²¹Ne in the p1/2–s1/2–d5/2 shell model with a surface delta force

²¹Ne is modelled as four protons and five neutrons outside an inert ¹²C core, in the finite basis of the orbits 0p1/2, 1s1/2 and 0d5/2 at ε = 0, 3.1 and 3.9 MeV. They interact only through the surface delta force −4πA δ(Ω₁₂), with all radial integrals set to 1 and A = 0.8 MeV for pairs of isospin 0 and 1.2 MeV for isospin 1. Bound the ground-state energy E, the lowest of 6,338 levels.

Bounds are rounded outwards (lower ones down, upper ones up). Gaps come from the printed numbers, and each set of other percentages is rounded to sum to 100%, counting any unlisted rest.

Diagonal elements of the interaction V, in MeV:
p1/2–p1/2, J = 0, 1: −1.20, −0.80
p1/2–s1/2, J = 0, 1: −1.60, −1.07 (T = 0) and 0, −0.80 (T = 1)
p1/2–d5/2, J = 2, 3: −1.60, −0.91 (T = 0) and 0, −1.03 (T = 1)
s1/2–s1/2, J = 0, 1: −1.20, −0.80
s1/2–d5/2, J = 2, 3: −0.64, −1.60 (T = 0) and −1.44, 0 (T = 1)
d5/2–d5/2, J = 0…5: −3.60, −1.30, −0.82, −0.73, −0.34, −1.14
Between J = 0 pairs in p1/2, s1/2, d5/2, V ≈ [−1.20, −1.20, −2.08; −1.20, −1.20, −2.08; −2.08, −2.08, −3.60].

Average over all determinants of protons (p1/2)² (s1/2)², neutrons (p1/2)² (s1/2)² (d5/2)¹. Pair counts times means of the unrounded V, isospin 0 then 1, are 3·(−0.800) + 3·(−1.200) for p1/2–p1/2, 4·(−1.200) + 12·(−0.600) for p1/2–s1/2, 1·(−1.200) + 3·(−0.600) for p1/2–d5/2, 3·(−0.800) + 3·(−1.200) for s1/2–s1/2 and 1·(−1.200) + 3·(−0.600) for s1/2–d5/2. With Σε = 16.3, this centroid, which E can't exceed, is about −13.70.

H is the sum over 36 pairs of V + (ε₁ + ε₂)/8, whose lowest eigenvalues, with their (J, T), are at least −5.286 (0⁺, 1), −1.684 (1⁺, 0), −1.409 (3⁺, 0) and −1.353 (2⁺, 1). So E ≥ 36·(−5.286) ≥ −190.30. By Sasaki's bound one pair state holds at most (9 − 1)/2 = 4 pairs, so filling the multiplets gives E ≥ 12·(−5.286) + 12·(−1.684) + 12·(−1.409) ≥ −100.55.

Minimizing ⟨H⟩ over two-body density matrices that obey necessary conditions gives a lower bound. Coupled to good angular momentum, the matrix has 30 entries, with ⟨T²⟩ ≥ 3/4. D, Q and G require ⟨O†O⟩ ≥ 0 for O = aa, a†a† and a†a, and T1 and T2 require ⟨O†O + OO†⟩ ≥ 0 for a†a†a† and a†a†a, in blocks labelled by the rank, parity and isospin of O. Where a row's optimum clearly violates a block not yet imposed, one is named.
conditions | blocks, largest size | E ≥ | gap | violated eigenvalue | time
D | 16, 3 | −190.30 | 1820% | G(1⁺, 0): −4.0 | 20 ms
DQ | 32, 3 | −189.98 | 1816% | G(1⁺, 0): −3.5 | 30 ms
DG | 36, 3 | −31.63 | 95% | Q(1⁺, 0): −0.22 | 30 ms
DQG | 52, 3 | −30.97 | 88% | T2(5/2⁺, 1/2): −0.21 | 40 ms
+T1 | 75, 8 | −30.71 | 85% | T2(3/2⁺, 1/2): −0.16 | 70 ms
+T2 | 102, 24 | −26.68 | 41% | – | 0.2 s
From above, Hartree–Fock (0.1 s) gives −18.99 and diagonalization in the better parity sector (3,188 states, 0.2 s) gives −22.90. So −26.68 ≤ E ≤ −22.90 MeV, with the lower bound from the +T2 row, whose own certificate isn't printed. Gaps to that upper bound are shares of 9.20 MeV, the trial state's gain below the centroid.

In the trial state, the DQG certificate's squares make up its gap of 8.07 MeV (G 77%, D 21%, Q 2%). Of its 20 G blocks, these matter most. Listed, from unrounded values, are the lowest eigenvalue at the DQ optimum, the MeV lost if the block is dropped, its squares' value in the trial state, and the main transitions in its leading square.
block | eigenvalue | loss | value | transitions
(1⁺, 0) | −3.50 | 6.9 | 1.13 | 97% d5/2→d5/2
(3⁺, 0) | −3.11 | 6.0 | 1.53 | 48% d5/2→s1/2, 27% d5/2→d5/2, 25% s1/2→d5/2
(3⁻, 0) | −3.25 | 2.1 | 0.75 | 68% d5/2→p1/2, 32% p1/2→d5/2
(1⁺, 1) | −0.83 | 2.1 | 0.95 | 47% d5/2→d5/2, 27% p1/2→p1/2, 26% s1/2→s1/2
(1⁻, 0) | −3.36 | 1.4 | 0.18 | 70% s1/2→p1/2, 30% p1/2→s1/2
(2⁻, 0) | −3.25 | 1.3 | 0.43 | 77% d5/2→p1/2, 23% p1/2→d5/2
(3⁺, 1) | −0.74 | 1.1 | 1.18 | 42% d5/2→d5/2, 38% d5/2→s1/2, 20% s1/2→d5/2
(0⁻, 0) | −3.36 | 0.091 | 0.02 | 95% s1/2→p1/2, 5% p1/2→s1/2

The orbits' occupations (uncertified), and the number of pairs in the fullest J = 0 isotriplet, with I the total spin:
optimum | p1/2 | s1/2 | d5/2 | pairs | ⟨I²⟩
DQ | 2.00 | 1.84 | 5.16 | 36.00 | −336.3
DQG | 2.76 | 2.07 | 4.17 | 3.56 | 0.0
+T1 | 3.09 | 1.69 | 4.21 | 3.57 | 0.0
+T2 | 3.46 | 2.08 | 3.46 | 3.16 | 0.5
Hartree–Fock | 4.00 | 1.64 | 3.36 | 3.00 | 15.0
diagonalization | 3.52 | 1.88 | 3.60 | 2.95 | 8.8
The +T2 optimum is still no state, as an odd number of nucleons has ⟨I²⟩ ≥ 3/4.

The lowest level of each of these spins, with the same H, has these two lower bounds and upper bound:
I | DQG | +T2 | E ≤
1/2 | −30.94 | −26.68 | −22.45
3/2 | −30.83 | −26.32 | −22.59
5/2 | −30.60 | −25.61 | −22.90
7/2 | −30.16 | −24.56 | −20.87
9/2 | −29.48 | −23.15 | −19.36
11/2 | −28.54 | −21.35 | −16.59
13/2 | −27.30 | −19.04 | −15.52
These figures can't order I = 1/2, 3/2, 7/2 or 9/2 against I = 5/2. Above the I = 5/2 level, I = 11/2 lies at 1.55 to 9.02 and I = 13/2 lies at 3.86 to 10.09 MeV.